A sum of squares for a multi-spin Ising model in a transverse field on a trigonal bipyramid

Each site has a spin ½ with Pauli matrices X, Y, Z, and a string is a product of these. Enclose the lowest eigenvalue E₀ of
  (a) H = −Z₁Z₂Z₃ − Z₁Z₂Z₄ − Z₁Z₂Z₅ − Z₁Z₃Z₄ − Z₁Z₃Z₅ − Z₂Z₃Z₄ − Z₂Z₃Z₅ − X₁ − X₂ − X₃ − 4X₄ − 4X₅
  (b) H = 3Z₁Z₂Z₃ + 3Z₁Z₂Z₄ + 3Z₁Z₂Z₅ + 3Z₁Z₃Z₄ + 3Z₁Z₃Z₅ + 3Z₂Z₃Z₄ + 3Z₂Z₃Z₅ − 5X₁ − 5X₂ − 5X₃ − 5X₄ − 5X₅

Bounds are rounded outwards (lower ones down, upper ones up). Unless stated otherwise, percentages come from the rounded numbers as printed.

(a) Giving each term its own lowest eigenvalue, E₀ ≥ −18. The aim is to write the energy as a constant plus squares A†A, whose means cannot be negative. H is unchanged by the site permutations (1 2 3), (1 2) and (4 5). Average the ground state over the group that these generate, and write ≃ between operators that then have equal means. Then H ≃ −Z₁Z₂Z₃ − 6Z₁Z₂Z₄ − 3X₁ − 8X₄. In A†A, two strings with real coefficients leave a cross term only if they commute, and a relative factor i reverses that. Take
  A₁ = 10 − 3Z₁Z₂Z₅ − Z₁Z₃Z₅ − 2Z₂Z₃Z₅ − 8X₅ + iZ₁Y₂Z₅
    A₁†A₁ = 179 − 60Z₁Z₂Z₅ − 20Z₁Z₃Z₅ − 40Z₂Z₃Z₅ − 160X₅ + 6Z₂Z₃ + 12Z₁Z₃ − 6X₂ + 4Z₁Z₂ − 4Z₁X₂Z₃ − 16Z₁Y₂Y₅ ≃ 179 − 120Z₁Z₂Z₄ − 160X₄ + 22Z₁Z₂ − 6X₁ − 4Z₁Z₂X₃ − 16Y₁Z₂Y₄
  A₂ = 10 − 3Z₁Z₂Z₃ − 8X₂ + Z₃ − 2iY₂ − 3iZ₂Z₃Y₄ − 3Z₂Z₃
    A₂†A₂ = 196 − 60Z₁Z₂Z₃ − 160X₂ + 20Z₃ − 60Z₂Z₃ − 6Z₁Z₂ + 12Z₁X₂Z₃ + 18Z₁ − 4X₂Z₃ − 38Z₂ + 48Y₂Z₃Y₄ ≃ 196 − 60Z₁Z₂Z₃ − 160X₁ − 66Z₁Z₂ + 12Z₁Z₂X₃ − 4Z₁X₂ + 48Y₁Z₂Y₄
Let W = 3A₁†A₁ + A₂†A₂, and compare it with the energy term by term:
operator | coefficient in W | in 60H
Z₁Z₂Z₃ | −60 | −60
Z₁Z₂Z₄ | 3·(−120) = −360 | −360
X₁ | 3·(−6) − 160 = −178 | −180
X₄ | 3·(−160) = −480 | −480
Z₁Z₂ | 3·22 − 66 = 0 | 0
Z₁Z₂X₃ | 3·(−4) + 12 = 0 | 0
Y₁Z₂Y₄ | 3·(−16) + 48 = 0 | 0
Z₁X₂ | −4 | 0
1 | 3·179 + 196 = 733 | 0
So 60H ≃ W − 733 − 2X₁ + 4Z₁X₂. As ⟨W⟩ ≥ 0 and no string's mean exceeds 1 in size, E₀ ≥ (−733 − 2 − 4)/60 = −739/60 ≥ −12.3167.

For an upper bound, take these blocks side by side (unnormalized, with Z = 1 on ↑):
  6|↑↑↑⟩ + |↑↑↓⟩ + |↑↓↑⟩ + |↑↓↓⟩ + |↓↑↑⟩ + |↓↑↓⟩ + |↓↓↑⟩ + |↓↓↓⟩ on sites 1, 2 and 3, with ⟨X₁⟩ = ⟨X₂⟩ = ⟨X₃⟩ = 18/43, ⟨Z₁Z₂⟩ = ⟨Z₁Z₃⟩ = ⟨Z₂Z₃⟩ = ⟨Z₁Z₂Z₃⟩ = 35/43
  2|↑⟩ + |↓⟩ on site 4, with ⟨X₄⟩ = 4/5, ⟨Z₄⟩ = 3/5
  2|↑⟩ + |↓⟩ on site 5, with ⟨X₅⟩ = 4/5, ⟨Z₅⟩ = 3/5
A term's mean is the product of its parts' means in the blocks. This gives ⟨H⟩ = −35/43 − (35/43)·(3/5) − (35/43)·(3/5) − (35/43)·(3/5) − (35/43)·(3/5) − (35/43)·(3/5) − (35/43)·(3/5) − 18/43 − 18/43 − 18/43 − 4·(4/5) − 4·(4/5) = −57/5 = −11.4.

Hence −12.3167 ≤ E₀ ≤ −11.4, a gap of 8.0% of the trial energy's depth below the spectrum's mean (at 0). Numerically (uncertified) E₀ ≈ −11.8961, so the upper bound has 54% of the slack. Of the unrounded lower bound's slack in the ground state, in shares rounded to add up, the squares in turn hold 20%, 58%, and the leftover terms 22%.

(b) Term by term, E₀ ≥ −46. Average as before. Then H ≃ 3Z₁Z₂Z₃ + 18Z₁Z₂Z₄ − 15X₁ − 10X₄. Take
  A₁ = 12 + 2Z₁Z₂Z₃ + 3Z₁Z₂Z₄ − 9X₁ − Z₂ + 2iY₁ + iY₁Z₃Z₄ + 3iZ₁Z₃Y₅ − 3Z₁Z₃
    A₁†A₁ = 262 + 54Z₁Z₂Z₃ + 72Z₁Z₂Z₄ − 216X₁ − 36Z₂ − 76Z₁Z₃ + 16Z₃Z₄ + 14X₁Z₂Z₃ + 16X₁Z₂Z₄ − 6Z₁Z₄ − 18Z₂Z₃Z₄ + 18X₁Z₂ + 36Z₁ + 18Z₁Z₃Z₄ − 54Y₁Z₃Y₅ − 12X₁Z₃ − 6X₁Z₄ ≃ 262 + 54Z₁Z₂Z₃ + 72Z₁Z₂Z₄ − 216X₁ − 76Z₁Z₂ + 10Z₁Z₄ + 14Z₁Z₂X₃ + 16Z₁X₂Z₄ + 6Z₁X₂ − 54Y₁Z₂Y₄ − 6X₁Z₄
  A₂ = 10 + 3Z₁Z₂Z₅ + 6Z₁Z₃Z₅ − 9X₅ − iY₃ − 4iY₁Z₃Z₅ + iZ₂Y₃Z₅ + 2iZ₂Z₃Y₅ + 2Z₂Z₃
    A₂†A₂ = 252 + 84Z₁Z₂Z₅ + 132Z₁Z₃Z₅ − 180X₅ + 76Z₂Z₃ − 24X₁Z₂Z₃ + 12Z₁Z₃X₅ − 12Z₁X₃Z₅ − 48X₁ + 12Z₁Z₂X₃ + 24Z₁Z₂X₅ + 72Y₁Z₃Y₅ − 18Z₂Y₃Y₅ + 36Z₂Z₃Z₅ − 36Z₂Z₃X₅ − 2Z₂Z₅ − 4Z₂X₃ + 4X₃X₅ + 4X₃Z₅ ≃ 252 + 252Z₁Z₂Z₄ − 180X₄ + 76Z₁Z₂ − 12Z₁Z₂X₃ − 12Z₁X₂Z₄ − 48X₁ + 54Y₁Z₂Y₄ − 2Z₁Z₄ − 4Z₁X₂ + 4X₁X₄ + 4X₁Z₄
Let W = A₁†A₁ + A₂†A₂:
operator | in W | in 18H
Z₁Z₂Z₃ | 54 | 54
Z₁Z₂Z₄ | 72 + 252 = 324 | 324
X₁ | −216 − 48 = −264 | −270
X₄ | −180 | −180
Z₁Z₂ | −76 + 76 = 0 | 0
Z₁Z₄ | 10 − 2 = 8 | 0
Z₁Z₂X₃ | 14 − 12 = 2 | 0
Z₁X₂Z₄ | 16 − 12 = 4 | 0
Z₁X₂ | 6 − 4 = 2 | 0
Y₁Z₂Y₄ | −54 + 54 = 0 | 0
X₁Z₄ | −6 + 4 = −2 | 0
X₁X₄ | 4 | 0
1 | 262 + 252 = 514 | 0
So 18H ≃ W − 514 − 6X₁ − 8Z₁Z₄ − 2Z₁Z₂X₃ − 4Z₁X₂Z₄ − 2Z₁X₂ + 2X₁Z₄ − 4X₁X₄. Thus E₀ ≥ (−514 − 6 − 8 − 2 − 4 − 2 − 2 − 4)/18 = −271/9 ≥ −30.1112.

For an upper bound, take these blocks side by side:
  |↑↑↑⟩ + |↑↑↓⟩ + |↑↓↑⟩ + |↑↓↓⟩ + |↓↑↑⟩ + |↓↑↓⟩ + |↓↓↑⟩ + 5|↓↓↓⟩ on sites 1, 2 and 3, with ⟨X₁⟩ = ⟨X₂⟩ = ⟨X₃⟩ = 1/2, ⟨Z₁Z₂⟩ = ⟨Z₁Z₃⟩ = ⟨Z₂Z₃⟩ = 3/4, ⟨Z₁Z₂Z₃⟩ = −3/4
  |↑⟩ + 3|↓⟩ on site 4, with ⟨X₄⟩ = 3/5, ⟨Z₄⟩ = −4/5
  |↑⟩ + 3|↓⟩ on site 5, with ⟨X₅⟩ = 3/5, ⟨Z₅⟩ = −4/5
This gives ⟨H⟩ = 3·(−3/4) + 3·(3/4)·(−4/5) + 3·(3/4)·(−4/5) + 3·(3/4)·(−4/5) + 3·(3/4)·(−4/5) + 3·(3/4)·(−4/5) + 3·(3/4)·(−4/5) − 5·(1/2) − 5·(1/2) − 5·(1/2) − 5·(3/5) − 5·(3/5) = −26.55.

Hence −30.1112 ≤ E₀ ≤ −26.55, a gap of 13% of the trial energy's depth below the spectrum's mean (at 0). Numerically E₀ ≈ −28.0304, so the lower bound has 58% of the slack. The squares hold 41%, 14%, and the leftover terms 45%.